Bazley's bounds for two charged anyons with statistics parameter 2/3 in a trap

Two anyons in a plane gain the phase exp(iπα), α = 2/3, on exchange, and their wavefunction vanishes at contact. They have H = ½(p₁² + p₂² + r₁² + r₂²) + V in oscillator units, with V = 0.5/r at distance r. E is the second level with relative angular momentum α and an unexcited centre of mass.

Bounds are rounded outwards (lower ones down, upper ones up). Gaps and other percentages come from the printed numbers.

Write the state as f(r) times the free r^(2/3) exp(−r²/4). On f, H = 8/3 + K + V, and means ⟨…⟩ have the weight r^(7/3) exp(−r²/2). Here Krᵏ = k rᵏ − k(k + 4/3) rᵏ⁻², so Kr² = −20/3 + 2r² and Kr⁴ = −(64/3)r² + 4r⁴. ⟨Krᵏ⟩ = 0 and ⟨r⟩ = μ = √2 Γ(13/6)/Γ(5/3) ≈ 1.695560 give ⟨r⁻¹⟩ = (3/7)μ, ⟨r²⟩ = 10/3, ⟨r³⟩ = (13/3)μ, ⟨r⁴⟩ = 160/9, ⟨r⁵⟩ = (247/9)μ, ⟨r⁶⟩ = 3520/27, ⟨r⁷⟩ = (6175/27)μ, ⟨r⁸⟩ = 98560/81 and ⟨r⁹⟩ = (191425/81)μ.

K has eigenfunctions f₀ = 1, f₁ = 1 − (3/10)r² and f₂ = 1 − (3/5)r² + (9/160)r⁴, at 0, 2 and 4, and ⟨f₁²⟩ = ⟨1 − (3/5)r² + (9/100)r⁴⟩ = 1 − 2 + 8/5 = 3/5 and ⟨f₂²⟩ = ⟨1 − (6/5)r² + (189/400)r⁴ − (27/400)r⁶ + (81/25600)r⁸⟩ = 1 − 4 + 42/5 − 44/5 + 77/20 = 9/20. If P projects on the first n, Schwarz's inequality gives Bazley's V ≥ P(PV⁻¹P)⁻¹P. K plus this smaller operator is an n × n matrix with all other levels untouched, so its levels are lower bounds. V⁻¹ = r/0.5 needs
⟨f₀|r|f₀⟩ = ⟨r⟩ = μ
⟨f₀|r|f₁⟩ = ⟨r − (3/10)r³⟩ = μ − (13/10)μ = −(3/10)μ
⟨f₁|r|f₁⟩ = ⟨r − (3/5)r³ + (9/100)r⁵⟩ = μ − (13/5)μ + (247/100)μ = (87/100)μ
⟨f₀|r|f₂⟩ = ⟨r − (3/5)r³ + (9/160)r⁵⟩ = μ − (13/5)μ + (247/160)μ = −(9/160)μ
⟨f₁|r|f₂⟩ = ⟨r − (9/10)r³ + (189/800)r⁵ − (27/1600)r⁷⟩ = μ − (39/10)μ + (5187/800)μ − (247/64)μ = −(441/1600)μ
⟨f₂|r|f₂⟩ = ⟨r − (6/5)r³ + (189/400)r⁵ − (27/400)r⁷ + (81/25600)r⁹⟩ = μ − (26/5)μ + (5187/400)μ − (247/16)μ + (7657/1024)μ = (20673/25600)μ.
Normalized, V⁻¹ ≈ [[3.391, −1.313, −0.2844], [−1.313, 4.917, −1.799], [−0.2844, −1.799, 6.085]], which is inverted before rounding.
For n = 2, inverting and adding K gives [[0.3289, 0.0879], [0.0879, 2.2268]], with second eigenvalue 1.27785 + √(0.94895² + 0.0879²) ≈ 2.231 < 4, so E − 8/3 ≥ 2.230.
For n = 3, inverting and adding K gives [[0.341, 0.109, 0.048], [0.109, 2.263, 0.083], [0.048, 0.083, 4.191]], with second eigenvalue 2.265 < 6, so E − 8/3 ≥ 2.265.

From above, ⟨1/r − (3/10)r⟩ = (3/7)μ − (3/10)μ = (9/70)μ and ⟨1/r − (3/5)r + (9/100)r³⟩ = (3/7)μ − (3/5)μ + (39/100)μ = (153/700)μ give the Ritz matrix [[0.363, 0.141], [0.141, 2.309]], with second eigenvalue 1.336 + √(0.973² + 0.141²) ≈ 2.319. Here are the bounds on E − 8/3, with gaps relative to V's shift of this level, about 0.303.
n | lower | upper | gap
2 | 2.230 | 2.319 | 29%
3 | 2.265 | 2.308 | 14%
4 | 2.277 | 2.306 | 9.6%
8 | 2.292 | 2.304 | 4.0%
16 | 2.2985 | 2.3030 | 1.5%
32 | 2.3009 | 2.3029 | 0.66%
The last step divides the gap by 1.5/0.66 ≈ 2.3 ≈ 2^1.2, and 95% of the rest is the lower bound's, measured from the middle of the final enclosure. Even functions miss the cusp f′(0)/f(0) = 3/14. Inner projections and Rayleigh–Ritz on 8 powers of r, odd ones included (30 ms), give 2.3028035938 ≤ E − 8/3 ≤ 2.3028035950. Altogether 4.9694702604 ≤ E ≤ 4.9694702617.